A particle on a tetrahedron with four leads

A particle hops with amplitude −1 along the bonds 1–2, 1–3, 1–4, 2–3, 2–4, 3–4, and along semi-infinite chains: one at site 1, one at site 3 and two at site 4. The graph's sites have energies ε, and the chains' sites 0. Is the bottom of the spectrum, E₀, a bound state below the band edge −2?
  (a) ε = (0, 1, 2, 1)
  (b) ε = (0, 0, 0, 0)
  (c) ε = (1, 1, 0, 2)
  (d) ε = (0, 1, 1, −1)

Bounds are rounded outwards (lower ones down, upper ones up). Percentages come from the rounded numbers as printed.

(a) No hopping is positive, so for any positive ψ, H minus the ratios Hψ/ψ is a sum of squares. The least ratio is therefore a lower bound, even if ψ is not normalizable. Let ψ change by a factor x with each step out along a chain, where the ratio is then −x − 1/x. With x = 5/11 and ψ = (29, 20, 18, 25), Hψ on the graph is
  −20 − 18 − 25 − 145/11 = −838/11, 20 − 29 − 18 − 25 = −52, 36 − 29 − 20 − 25 − 90/11 = −508/11, 25 − 29 − 20 − 18 − 250/11 = −712/11
The least ratio is −838/319 there and −146/55 outside, so E₀ ≥ −146/55 ≥ −2.6546.

For an upper bound, take x = 1/2 and ψ = (7, 5, 4, 6). A chain at site i has the amplitudes ψᵢx, ψᵢx², …, which add ψᵢ²x²/(1 − x²) to the squared norm and −2ψᵢ²x/(1 − x²) to the energy. Over the chains Σψᵢ² = 137, so ⟨H⟩ = [−2(35 + 28 + 42 + 20 + 30 + 24) + 25 + 32 + 36 − 137·(4/3)]/[126 + 137·(1/3)] = −1343/515 ≤ −2.6077. As that is below −2, the particle binds.

Hence −2.6546 ≤ E₀ ≤ −2.6077, a gap of 7.7% of the trial state's binding energy (2.6077 − 2 = 0.6077). Numerically (uncertified) E₀ ≈ −2.6142, so the lower bound has 86% of the slack.

(b) With x = 1/3 and ψ = (12, 11, 12, 13), Hψ is
  −11 − 12 − 13 − 4 = −40, −12 − 12 − 13 = −37, −12 − 11 − 13 − 4 = −40, −12 − 11 − 12 − 26/3 = −131/3
The least ratio is −37/11 there and −10/3 outside, so E₀ ≥ −37/11 ≥ −3.3637.

For an upper bound, take x = 1/3 and ψ = (7, 7, 7, 8). Over the chains Σψᵢ² = 226, so ⟨H⟩ = [−2(49 + 49 + 56 + 49 + 56 + 56) − 226·(3/4)]/[211 + 226·(1/8)] = −1066/319 ≤ −3.3416. As that is below −2, the particle binds.

Hence −3.3637 ≤ E₀ ≤ −3.3416, a gap of 1.6% of the trial state's binding energy (3.3416 − 2 = 1.3416). Numerically E₀ ≈ −3.3456, so the lower bound has 82% of the slack.

(c) With x = 1/2 and ψ = (19, 17, 25, 17), Hψ is
  19 − 17 − 25 − 17 − 19/2 = −99/2, 17 − 19 − 25 − 17 = −44, −19 − 17 − 17 − 25/2 = −131/2, 34 − 19 − 17 − 25 − 17 = −44
The least ratio is −131/50 there and −5/2 outside, so E₀ ≥ −2.62.

For an upper bound, take x = 1/2 and ψ = (7, 6, 9, 6). Over the chains Σψᵢ² = 202, so ⟨H⟩ = [−2(42 + 63 + 42 + 54 + 36 + 54) + 49 + 36 + 72 − 202·(4/3)]/[202 + 202·(1/3)] = −2083/808 ≤ −2.5779. As that is below −2, the particle binds.

Hence −2.62 ≤ E₀ ≤ −2.5779, a gap of 7.3% of the trial state's binding energy (2.5779 − 2 = 0.5779). Numerically E₀ ≈ −2.5800, so the lower bound has 95% of the slack.

(d) With x = 1/3 and ψ = (20, 15, 16, 30), Hψ is
  −15 − 16 − 30 − 20/3 = −203/3, 15 − 20 − 16 − 30 = −51, 16 − 20 − 15 − 30 − 16/3 = −163/3, −30 − 20 − 15 − 16 − 20 = −101
The least ratio is −17/5 there and −10/3 outside, so E₀ ≥ −17/5 = −3.4.

For an upper bound, take x = 1/3 and ψ = (4, 3, 3, 6). Over the chains Σψᵢ² = 97, so ⟨H⟩ = [−2(12 + 12 + 24 + 9 + 18 + 18) + 9 + 9 − 36 − 97·(3/4)]/[70 + 97·(1/8)] = −246/73 ≤ −3.3698. As that is below −2, the particle binds.

Hence −3.4 ≤ E₀ ≤ −3.3698, a gap of 2.2% of the trial state's binding energy (3.3698 − 2 = 1.3698). Numerically E₀ ≈ −3.3723, so the lower bound has 92% of the slack.